Frustrating spins 1/2 on a butterfly with four outer sites

All 8 sites have spin s = 1/2. H = Σ J Sᵢ·Sⱼ over 13 bonds:
J = 1 on 1–2, 1–3, 1–4, 2–7, 2–8, 3–5, 3–7, 4–6, 4–8
J = x on 1–5, 1–6, 2–3, 2–4
As x rises from 0, bound the first point x* at which the ground state's total spin changes.

Bounds are rounded outwards (lower ones down, upper ones up), and the intercepts and slopes of the states' lines are rounded up. Percentages come from the printed bounds.

Write H = A + xB. For x ≤ 0, Lieb–Mattis applies to the sublattices {1,5,6,7,8} and {2,3,4}, of spins 5×1/2 = 5/2 and 3×1/2 = 3/2, so S = 1. Let E be the lowest energy with S = 1, and F that of the other 4 sectors. Certified diagonalization (<0.1 s) gives, at x = 0:
S | multiplets | energy ≥ | slope ⟨B⟩ ≤
0 | 14 | −3.333 | 0.365
1 | 28 | −3.612 | 0.804
2 | 20 | −2.305 | 0.833
3 | 7 | −0.396 | 0.783
4 | 1 | 2.249 | 1.001

Split B into solvable pieces, with S(…) summing spins:
  S₁·S(5,6) ≥ −(1/2)×(1 + 1) = −1
  S₂·S(3,4) ≥ −(1/2)×(1 + 1) = −1
So B ≥ −1 − 1 = −2. By Weyl, F ≥ −3.333 − 2x while E's state at x = 0 gives E ≤ −3.611 + 0.804x, so x* ≥ 0.278/2.804 ≥ 0.0991.

E and F are concave, so they lie above their chords and below their states' lines ⟨A⟩ + x⟨B⟩. The spin holds while one of E's lines is under F's chords, and has changed once one of F's lines is under E's chords. A coarse scan first finds the spin changed at x = 1, so start there.
x = 1: E ≥ −3.112 with line −2.714 − 0.396x, and F ≥ −3.262 (S = 0) with line −2.643 − 0.617x.
  −3.611 + 0.804x minus F's chord is −0.278 at 0 and 0.455 at 1, so x* ≥ 1×0.278/0.733 ≥ 0.37.
  −2.643 − 0.617x minus E's chord is 0.969 at 0 and −0.148 at 1, so x* ≤ 1×0.969/1.117 ≤ 0.87.
x = 0.5: E ≥ −3.248 with line −3.556 + 0.618x, and F ≥ −3.19 (S = 0) with line −3.273 + 0.168x.
  [0, 0.5] is safe: at worst, at 0.5, −3.247 < −3.190.
  −3.556 + 0.618x minus F's chord is −0.057 at 0.5 and 0.324 at 1, so x* ≥ 0.5 + 0.5×0.057/0.381 ≥ 0.57.
  −2.643 − 0.617x minus E's chord is 0.2965 at 0.5 and −0.148 at 1, so x* ≤ 0.5 + 0.5×0.2965/0.4445 ≤ 0.84.
x = 0.7: E ≥ −3.141 with line −3.438 + 0.427x, and F ≥ −3.174 (S = 0) with line −3.153 − 0.029x.
  −3.556 + 0.618x minus F's chord is −0.057 at 0.5 and 0.0506 at 0.7, so x* ≥ 0.5 + 0.2×0.057/0.1076 ≥ 0.605.
  −3.153 − 0.029x minus E's chord is 0.0805 at 0.5 and −0.0323 at 0.7, so x* ≤ 0.5 + 0.2×0.0805/0.1128 ≤ 0.643.
x = 0.62: E ≥ −3.179 with line −3.5 + 0.52x, and F ≥ −3.176 (S = 0) with line −3.215 + 0.065x.
  [0.5, 0.62] is safe: at worst, at 0.62, −3.177 < −3.176.
  −3.5 + 0.52x minus F's chord is −0.0016 at 0.62 and 0.038 at 0.7, so x* ≥ 0.62 + 0.08×0.0016/0.0396 ≥ 0.6232.
  −3.215 + 0.065x minus E's chord is 0.0043 at 0.62 and −0.0285 at 0.7, so x* ≤ 0.62 + 0.08×0.0043/0.0328 ≤ 0.6305.
x = 0.635: E ≥ −3.1711 with line −3.491 + 0.5041x, and F ≥ −3.1743 (S = 0) with line −3.205 + 0.0485x.
  −3.491 + 0.5041x minus F's chord is −0.002458 at 0.62 and 0.0034035 at 0.635, so x* ≥ 0.62 + 0.015×0.002458/0.0058615 ≥ 0.6262.
  −3.205 + 0.0485x minus E's chord is 0.00407 at 0.62 and −0.0031025 at 0.635, so x* ≤ 0.62 + 0.015×0.00407/0.0071725 ≤ 0.6286.
x = 0.627: E ≥ −3.1751 with line −3.4963 + 0.5124x, and F ≥ −3.1747 (S = 0) with line −3.2104 + 0.0571x.
  [0.62, 0.627] is safe: at worst, at 0.627, −3.1750 < −3.1747.
  −3.4963 + 0.5124x minus F's chord is −0.0003252 at 0.627 and 0.003374 at 0.635, so x* ≥ 0.627 + 0.008×0.0003252/0.0036992 ≥ 0.6277.
  −3.205 + 0.0485x minus E's chord is 0.0005095 at 0.627 and −0.0031025 at 0.635, so x* ≤ 0.627 + 0.008×0.0005095/0.003612 ≤ 0.6282.

So 0.6277 ≤ x* ≤ 0.6282. The width is 0.080% of the lower end, and Weyl's bound reached 16% of that end. To first order in x, S = 0 would cross at (−3.333 + 3.612)/(0.804 − 0.365) ≈ 0.636. Classical spins start to cant near 0.500. Further diagonalization finds a ground state with S = 0 at x = 0.63, 1, 1.5 and 2; S = 1 at x = 3, 5 and 10.